Weighted clusters for a compass–Heisenberg-type model on a bond-depleted face-centred cubic lattice, K = (−1, −1), J = 0.1

Spins 1/2 with Pauli matrices σ = (X, Y, Z) sit on an infinite face-centred cubic lattice with 1/2 of its bonds removed. Its 3D cell has two sites (A, B), and B(1,0,1) is B shifted by (1,0,1) cells. Each cell's six bonds form two symmetry classes:
class 1, K₁ = −1: x-bonds A–B(1,0,1), A–B(0,1,1); y-bonds A–B, A–B(1,1,0) (making separate nets)
class 2, K₂ = −1: z-bonds A–A(1,0,0), A–A(0,1,0) (making sheets)
H = Σ K σᵞᵢσᵞⱼ + J Σ σᵢ·σⱼ counts each bond once, with J = 0.1. Here γ is the bond's own axis. Bound the ground-state energy per site, e.

Bounds are rounded outwards (lower ones down, upper ones up), and a tiny safety margin can shift even round values. Unless stated otherwise, gaps and percentages come from the printed numbers.

Let k₁, k₂ be the means of ⟨σᵞσᵞ⟩ over each class and c₁, c₂ those of ⟨σ·σ⟩ over each class. Then e = −2k₁ − k₂ + 0.2 c₁ + 0.1 c₂. A symmetry that permutes the bonds' axes permutes X, Y and Z with them, by a rotation that includes time reversal if the permutation is odd. One bond is diagonal in Bell states, with levels 0.7, 1.1, −0.9, −0.9. Term by term, e ≥ −3 × 0.9 = −2.7000.

Any state bounds e from above. These repeat a unit along the given cell vectors, perhaps with commuting or disjoint gates on top, so that interval arithmetic can evaluate them on the infinite lattice.
optimized unit | repeated by | e ≤
four unentangled spins | (1,1,0) (1,−1,0) (0,0,1) | −1.2333
four spins with 12 commuting gates exp(−iθSᶻSᶻ), one a bond, in local axes | (1,1,0) (1,−1,0) (0,0,1) | −1.3117
one 16-site cluster | (2,0,−1) (1,1,1) (0,2,−1) | −1.2794
one 8-site cluster joined by two 4-site gates | (1,1,1) (1,1,−1) (0,2,0) | −1.3140

For Anderson's cluster bound, spread one cell's total couplings, −4 for k₁, −2 for k₂, 0.4 for c₁ and 0.2 for c₂, over the matching terms in a cluster, to make an operator W. Averaged over its symmetry copies, ⟨W⟩ = 2e in the ground state, so e ≥ λ/2 for its lowest eigenvalue λ. The weights can be tuned, and other terms added with weights that cancel over equivalent places, since neither changes that average. These are six of 50 clusters tried with tuned weights, each the best trade-off of bound and simplicity in its size range, except V, picked as a weaker contrast:
I, B with three of its four neighbours and one further site: B, A(−1,0,−1), A, A(−1,−1,0), A(−1,0,0)
II, a hexagon with one of its 26 neighbours: A, B, A(−1,0,−1), B(−1,1,0), A(−1,1,0), A(0,1,0), B(0,1,1)
III, a hexagon with three of its 24 neighbours: A, A(1,0,0), B(1,0,0), A(0,0,−1), B(0,1,0), A(0,1,0), A(1,1,0), B(1,1,0), B(1,1,1)
IV, a hexagon with five of its 24 neighbours: A, A(1,0,0), B(1,0,0), A(0,0,−1), B(0,1,0), A(0,1,0), A(1,1,0), B(1,1,0), B(1,1,1), A(1,0,−1), A(0,1,−1)
V, B with its four neighbours and six further sites: B, A, A(−1,−1,0), A(−1,0,−1), A(0,−1,−1), A(−1,0,0), A(0,−1,0), A(0,0,−1), A(−1,−1,−1), B(0,0,1), B(0,0,−1)
VI, a hexagon with seven of its 24 neighbours: A, A(1,0,0), B(1,0,0), A(0,0,−1), B(0,1,0), A(0,1,0), A(1,1,0), B(1,1,0), B(1,1,1), A(−1,0,0), A(0,−1,0), A(1,0,−1), A(0,1,−1)

The table has certified lower bounds on e, with the number of free weights in brackets. The gap is from a row's best bound to the best trial state's energy, relative to that energy's magnitude, 1.3140.
cluster | sites | bonds by class | equal weights | tuned weights | added pair terms | added four-site terms | gap | seconds
I | 5 | 3+2 | −1.8697 | −1.8495 (2) | −1.8398 (7) | none free | 40% | <0.1
II | 7 | 6+2 | −1.8313 | −1.6309 (4) | −1.6177 (11) | none free | 23% | 0.3
III | 9 | 8+4 | −1.7384 | −1.5843 (10) | −1.5055 (41) | not run | 15% | 2
IV | 11 | 10+6 | −1.6529 | −1.5639 (14) | −1.4835 (70) | not run | 13% | 12
V | 11 | 8+8 | −1.7658 | −1.6771 (2) | −1.6478 (15) | not run | 25% | 2
VI | 13 | 12+8 | −1.6262 | −1.5511 (18) | not run | not run | 18% | 19
On IV, tuned weights close 26% of the gap from −1.6529 and added pair terms 24%. The 9 sites of III beat the 11 of V by 0.1423.

Number the sites of IV from 1 to 11. Each row's terms share its weight evenly.
for | terms | equal weight | mean in a ground state of that W | tuned weight
k₁ | 1–8 | −0.4 | 0.433 | −0.281
k₁ | 2–3, 5–6 | −0.8 | 0.328 | −1.464
k₁ | 2–9, 6–9 | −0.8 | 0.592 | −1.366
k₁ | 3–4, 4–5 | −0.8 | 0.865 | −0.304
k₁ | 7–8 | −0.4 | 0.433 | −0.283
k₁ | 8–10, 8–11 | −0.8 | 0.811 | −0.302
k₂ | 1–2, 1–6 | −2/3 | 0.685 | −0.907
k₂ | 2–7, 6–7 | −2/3 | 0.685 | −0.91
k₂ | 4–10, 4–11 | −2/3 | 0.316 | −0.183
c₁ | 1–8 | 0.04 | 0.325 | 0.041
c₁ | 2–3, 5–6 | 0.08 | −0.087 | 0.051
c₁ | 2–9, 6–9 | 0.08 | 0.428 | 0.106
c₁ | 3–4, 4–5 | 0.08 | 0.851 | 0.075
c₁ | 7–8 | 0.04 | 0.325 | 0.04
c₁ | 8–10, 8–11 | 0.08 | 0.791 | 0.087
c₂ | 1–2, 1–6 | 1/15 | 0.605 | 0.096
c₂ | 2–7, 6–7 | 1/15 | 0.605 | 0.097
c₂ | 4–10, 4–11 | 1/15 | −0.360 | 0.007
Equal weights let k₁ be 0.328 on 2–3 but 0.865 on the equivalent 3–4. Tuning gives these two terms the weights −0.73 and −0.15, and both means become 0.569 in a mixture of the tuned W's lowest states. With these rounded weights, interval Cholesky factorization proves W ≥ −3.1278, so e ≥ −1.5639.

That optimum still tells apart operators that the lattice makes equivalent. Added terms equalize the sets (a), (b) and (c) in turn, each the best of up to four tried, using nine of the 56 further free weights.
set | added terms | mean just before its turn | weight
(a) | X₁X₈ | 0.033 | −0.011
(a) | X₂X₃, X₅X₆ | −0.400 | −0.015
(a) | Y₂Y₉, Y₆Y₉ | 0.170 | 0.057
(a) | Y₃Y₄, Y₄Y₅ | 0.064 | 0.003
(a) | X₇X₈ | 0.033 | −0.011
(a) | Y₈Y₁₀, Y₈Y₁₁ | −0.084 | −0.023
(b) | Z₁Z₇ | 0.711 | 0.377
(b) | Z₂Z₆ | 0.355 | −0.384
(b) | Z₁₀Z₁₁ | 0.503 | 0.007
(c) | Y₁Y₇ | 0.477 | 0.131
(c) | X₂X₆ | 0.321 | −0.222
(c) | X₁₀X₁₁ | 0.631 | 0.091
The 18 earlier weights are now −0.297, −1.493, −1.207, −0.209, −0.299, −0.495, −0.934, −0.949, −0.117, 0.046, 0.088, 0.098, 0.036, 0.044, 0.088, 0.096, 0.102, 0.002. With this rounding, W ≥ −3.0102, so e ≥ −1.5051, a gain of 0.0588. With unrounded weights, the three steps bring 10%, 71% and 19% of the gain. The table's −1.4835 comes from a separate certificate, with all 70 free weights tuned to seven decimals.

The best lower bound is the table's entry for IV with added pair terms, whose certificate isn't printed. So −1.4835 ≤ e ≤ −1.3140, which is 0.0807 to 0.2502 below the unentangled state's −1.2333. Diagonalizing 16 sites with periods (2,−2,0) (1,1,1) (1,1,−1) gives an uncertified −1.3289.
uncertified mean | optimum of cluster IV | best trial state | difference × coefficient in e
k₁ | 0.5320 | 0.3601 | 0.3438
k₂ | 0.5248 | 0.6161 | −0.0913
c₁ | 0.3657 | −0.0410 | −0.0813
c₂ | 0.3227 | 0.3051 | −0.0018
The last column adds up to 0.1694, which differs from cluster IV's gap of 0.1695 owing to rounding.

Retuning cluster IV, without added terms, at other values of J gives these bounds, beside its uncertified means:
J | e ≥ | k₁ | k₂ | c₁ | c₂
−0.5 | −2.8794 | 0.54 | 0.48 | 0.85 | 0.92
−0.3 | −2.3680 | 0.56 | 0.51 | 0.80 | 0.88
−0.1 | −1.8995 | 0.57 | 0.54 | 0.73 | 0.74
0.3 | −1.4214 | 0.51 | 0.46 | 0.12 | −0.02
0.5 | −1.5001 | 0.34 | 0.32 | −0.32 | −0.36
0.9 | −2.5647 | −0.34 | −0.42 | −1.34 | −1.39
Used as a trial state at another J, the original ground state has energy e + (2c₁ + c₂)(J − 0.1), which can't be below that row's bound. Since e ≤ −1.3140, J = 0.5 gives 2c₁ + c₂ ≥ (−1.5001 + 1.3140)/0.4 ≥ −0.466 and J = −0.5 gives 2c₁ + c₂ ≤ (−2.8794 + 1.3140)/(−0.6) ≤ 2.609.